A Delsarte–Yudin test of 9 mutually unbiased bases in dimension 8 as a ground state of 1/r³ on ℂP⁷

N = 72 pure states of a system with 8 levels act as classical particles. Unit vectors x and y have the distance r = √(1 − |⟨x,y⟩|²). The energy E sums 1/r³ over all 2556 pairs, and E₀ is its minimum. The candidate is all 9 mutually unbiased bases that are known to exist here.

Bounds are rounded outwards (lower ones down, upper ones up).

A vector is orthogonal to the 7 others of its basis, and has squared overlap 1/8 with the 64 in other bases.

With t = |⟨x,y⟩|², a pair has f(t) = 1/(1 − t)^(3/2). The zonal polynomials of ℂP⁷ are P₁ = (8t − 1)/7, P₂ = (45t² − 18t + 1)/28, P₃ = (220t³ − 165t² + 30t − 1)/84, … Decimals are calculated from unrounded values, and then rounded.
t | partners n | f | P₁ | P₂ | P₃
0 | 7 | 1 | −1/7 | 1/28 | −1/84
1/8 | 64 | 1.2217657 | 0 | −5/256 | 11/1536
So E/N = ½ Σ n f = 42.596502. The candidate's structure factors S_k = 1 + Σ n P_k are S₁ = 0, S₂ = 0, S₃ = 11/8, so it's a 2-design. Any configuration's S_k are sums of squares, and for h = Σ c_k P_k,
2E/N = 72c₀ − h(1) + Σ n (f − h) + Σ_(k≥1) c_k S_k.
A bound needs h ≤ f and c₁, c₂, … ≥ 0.

Equality needs h to touch f at each of the candidate's values of t, tangentially except at 0. That takes degree 2, which the design's strength covers. The divided differences of f at 0, 1/8, 1/8 are
order 0: 1, 1.2217657, 1.2217657
order 1: 1.7741254, 2.0944554
order 2: 2.5626402
Newton's products expand as
t = 1/8 + (7/8) P₁
t(t − 1/8) = 7/576 + (77/320) P₁ + (28/45) P₂
So h = 1.2529089 + 2.168995 P₁ + 1.5945317 P₂. The slack f − h = t(t − 1/8)² f⁽³⁾(ξ)/6 is nonnegative, like every derivative of f.

Hence E₀/N ≥ (72c₀ − h(1))/2 ≈ (72 × 1.2529089 − 5.0164356)/2. Both slack sums vanish exactly on the candidate, so it is a ground state, and 42.59650 ≤ E₀/N ≤ 42.59651. Newton's products have no negative coefficient on P₁, P₂, …, so the proof works for every f with nonnegative derivatives: the candidate is universally optimal in Cohn and Kumar's sense.

Lower degrees give 42.47 (degree 1, contacts at 0.113).